Two-orbital bosons with pair exchange on the two-sublattice bcc lattice at filling 1/2

Each site of the infinite two-sublattice bcc lattice (A sites at the corners of cubes and B sites at their centres) holds any number of bosons a and b, with n = n_a + n_b. An A site (1/2 of all) has 8 neighbours, and a B site has 8 neighbours.
H = −Σ_⟨ij⟩ K_ij + Σ u_i, with K_ij = a_i†a_j + b_i†b_j + h.c. and u = 15n(n − 1) − 5(a†² + b†²)(a² + b²), to which B sites add 10n.
Bound e, the lowest energy per site at mean density ⟨n⟩ = 1/2.

Bounds and percentage ranges are rounded outwards (lower ends down, upper ends up). Gaps and other percentages come from the printed numbers.

Anderson's bound writes H as a sum of overlapping cluster Hamiltonians h, each at least its lowest level. Single bonds need no chemical potential here. Each h conserves N = Σ n, so small N can be diagonalized (levels at or near the minimum are rounded down, to certified floors). For the tail of large N, h is bounded by a sum of one-site floors, since ±K_ij ≤ n_i + n_j, and (a†² + b†²)(a² + b²) ≤ n² gives u ≥ −15n + 10n² before the shift on B.
A bond, from A to B, has h = −K₁₂ + (1/8)u₁ + (1/8)u₂. For N = 0…3 the lowest levels are 0, −0.5543, −0.424, 1.035. For whole n the floor is 1.25n² − 2.875n ≥ 3n − 6.75 on A and 1.25n² − 1.625n ≥ 3n − 4.25 on B, so h ≥ 3N − 11, which is at least 1 from N = 4 on. So e ≥ 4 × (−0.5543) ≥ −2.218.

Trial states bound e from above. The best Gutzwiller product of one-site states that was found has probabilities P(0), P(1), … ≈ 0.319, 0.614, 0.066, 0.001, <0.001, … with a condensate amplitude of 0.72 on A, and 0.760, 0.229, 0.011, <0.001, … with a condensate amplitude of 0.49 on B. From its unrounded amplitudes, on-site energy 1.791 and hopping −2.8016 give e ≤ −1.010. Products of clusters of 2 sites, holding 1/8 of the bonds, give −1.018. Those of 3 sites, holding 1/6 of the bonds, give −1.020.

In the table, a cluster's bonds first have equal weights within a class, each with its share of its ends. Then each u, n and bond gets its own weight. The chemical potential is optimized for every entry. Sectors up to the listed N are certified one by one, on symmetric states, which hold the lowest level by Perron–Frobenius. Gaps from the reweighted bounds to −1.020 are relative to T = 2.80, the size of the hopping energy in the cluster product.
clusters | sites | N ≤ | states in the largest sector | e ≥ (equal) | e ≥ (reweighted) | gap | seconds
bonds | 2 | 18 | 1330 | −2.217 | −2.217 | 43% | 0.5
pairs of adjacent bonds | 3, 3 | 7 | 416 | −1.882 | −1.757 | 26% | 0.6
4-rings | 4, 4, 4 | 8 | 1859 | −1.751 | −1.751 | 26% | 1

For the 4-rings, leaving the weights of n, of u or of the bonds unoptimized gives −1.751, −1.751 or −1.751. With all weights free, also making equivalent sites agree on every P(n) up to n = 4 adds nothing visible. Thus −1.751 ≤ e ≤ −1.020, and the Gutzwiller bound is too high by 0.35% to 27% of T.

With the hopping scaled by s, using reweighted 4-rings:
s | e ≥ | Gutzwiller e ≤
1/4 | −0.104 | 0.001
1/2 | −0.438 | −0.009
3/4 | −1.010 | −0.380
5/4 | −2.588 | −1.756
3/2 | −3.477 | −2.567
2 | −5.336 | −4.300
As e is concave in s, the true hopping energy at s = 1 is at least (−5.336 + 1.02)/1 = −4.316 and at most (−1.02 + 0.104)/0.75 < −1.221.